Bound states of a network with nine attractive vertices and three leads

The wires are AB, BC, DG, EF, GI of length 1; BD, CE, GH, HI, HJ of length 2. Half-infinite leads start at C and J (two of them). A continuous ψ has the energy ∫ψ′² + Σαψ(vertex)², with α = −1 at A, B, C, D, E, G, H, I and J; α = 0 at F. Count the levels λ = −κ² below the continuum, and bound them.

Bounds on λ and κ are rounded outwards (lower ones down, upper ones up), and for the supersolution κ coth κℓ is rounded down and κ/sinh κℓ up. Percentages and factors come from the printed bounds, and are rounded up.

For given vertex values, named after the vertices, the least energy is approached with ψ linear on the wires and nearly constant on the leads:

3B²/2 + C²/2 + D²/2 + E²/2 + F² + 3G²/2 + H²/2 + I²/2 − J²/2 − 2AB − 2BC − BD − CE − 2DG − 2EF − GH − 2GI − HI − HJ
= (F − E)² − (1/2)(E + C)² + (C − B)² − (1/2)(J + H)² + (1/2)(B − 2A − D)² − 2(A + D/2)² + (1/2)(D − 2G)² − (1/2)(G + H + 2I)² + (3/2)(H + I/3)² + (7/3)I².

With four negative squares, there are exactly four negative levels.

Cutting every wire at its midpoint lowers all levels, and forcing ψ = 0 at a vertex's neighbours raises the lowest. Either way, each attractive vertex is left at the centre of a star, whose κ solves one equation.

vertex | cut star | pinned star
A | κ[tanh(κ/2)] = 1, κ ≤ 1.544 | unbound: Σ1/ℓ = 1 ≥ 1
B, G | κ[2 tanh(κ/2) + tanh(κ)] = 1, κ ≤ 0.745 | unbound: Σ1/ℓ = 5/2 ≥ 1
C | κ[1 + tanh(κ/2) + tanh(κ)] = 1, κ ≤ 0.562 | unbound: Σ1/ℓ = 3/2 ≥ 1
D, E, I | κ[tanh(κ/2) + tanh(κ)] = 1, κ ≤ 0.888 | unbound: Σ1/ℓ = 3/2 ≥ 1
H | κ[3 tanh(κ)] = 1, κ ≤ 0.612 | unbound: Σ1/ℓ = 3/2 ≥ 1
J | κ[2 + tanh(κ)] = 1, κ ≤ 0.418 | κ[2 + coth(2κ)] = 1, κ ≥ 0.232

So −2.39 ≤ λ₁ ≤ −0.0538.

For given vertex values, the least energy plus κ²∫ψ² is a quadratic form. Its matrix Q has the diagonal α + κ×(leads) + Σκ coth κℓ and the off-diagonals −κ/sinh κℓ. At κ = 1.01, (κ coth κℓ, κ/sinh κℓ) is (1.318, 0.849) for ℓ = 1; (1.046, 0.273) for ℓ = 2. Rounded down and applied to (107, 40, 15, 12, 6, 4, 6, 2, 5, 1), Q gives

A: 0.318×107 − 0.849×40 = 0.066
B: 2.682×40 − 0.849×(107 + 15) − 0.273×12 = 0.426
C: 2.374×15 − 0.849×40 − 0.273×6 = 0.012
D: 1.364×12 − 0.273×40 − 0.849×6 = 0.354
E: 1.364×6 − 0.273×15 − 0.849×4 = 0.693
F: 1.318×4 − 0.849×6 = 0.178
G: 2.682×6 − 0.849×(12 + 5) − 0.273×2 = 1.113
H: 2.138×2 − 0.273×(6 + 5 + 1) = 1
I: 1.364×5 − 0.849×6 − 0.273×2 = 1.18
J: 2.066×1 − 0.273×2 = 1.52

Such a positive vector with no negative row (a supersolution) makes Q positive semidefinite, so λ₁ ≥ −1.0201. In general Q has one negative pivot for each level below −κ². Take the pivots from A to J.

At κ = 1.006 they are 0.317, 0.397, 0.549, 0.546, 1.07, 0.640, 0.955, 2.05, 0.473, 2.01, and at 1.005 the negative one is I's −1.5, so −1.0121 ≤ λ₁ ≤ −1.0100.
At κ = 0.718 they are 0.166, −2.94, 1.98, 1.01, 0.904, 0.232, 1.30, 1.31, 0.027, 0.076, and at 0.717 the negative ones are B's −3.0 and J's −0.17, so −0.5156 ≤ λ₂ ≤ −0.5140.
At κ = 0.629 they are 0.129, −4.83, 1.68, 0.896, 0.778, −0.00048, 2.02, 1.14, 0.149, 0.613, and at 0.628 the negative ones are B's −4.9, F's −0.0034 and I's −0.35, so −0.3957 ≤ λ₃ ≤ −0.3943.
At κ = 0.307 they are 0.031, −29.4, 0.932, 0.600, 0.356, −1.69, 0.0081, −26.4, 5.70, 0.0018, and at 0.306 the negative ones are B's −30, F's −1.7, H's −41 and J's −0.0011, so −0.09425 ≤ λ₄ ≤ −0.09363.

Against those upper bounds, κ² of the deepest cut stars overstates the binding energies by at most a factor of 2.4, 54%, 100% and a factor of 8.5, and the supersolution, with κ set just above the numerical ground state's, overstates the first by at most 1.0%.

With R the inverse of the zero-energy form's matrix, changing one α by −1/Rᵥᵥ makes that form singular, and a level passes through zero.

vertex | α | Rᵥᵥ | the count becomes
A | −1 | −1/7 | 3 for α ≥ 6
B | −1 | 0 | 4 for every α
C | −1 | 1 | 5 for α < −2
D | −1 | 10/7 | 5 for α < −17/10 ≈ −1.70
E | −1 | −1 | 3 for α ≥ 0
F | 0 | 0 | 4 for every α
G | −1 | −1/7 | 3 for α ≥ 6
H | −1 | 5/7 | 5 for α < −12/5
I | −1 | 3/7 | 5 for α < −10/3
J | −1 | −9/7 | 3 for α ≥ −2/9 ≈ −0.222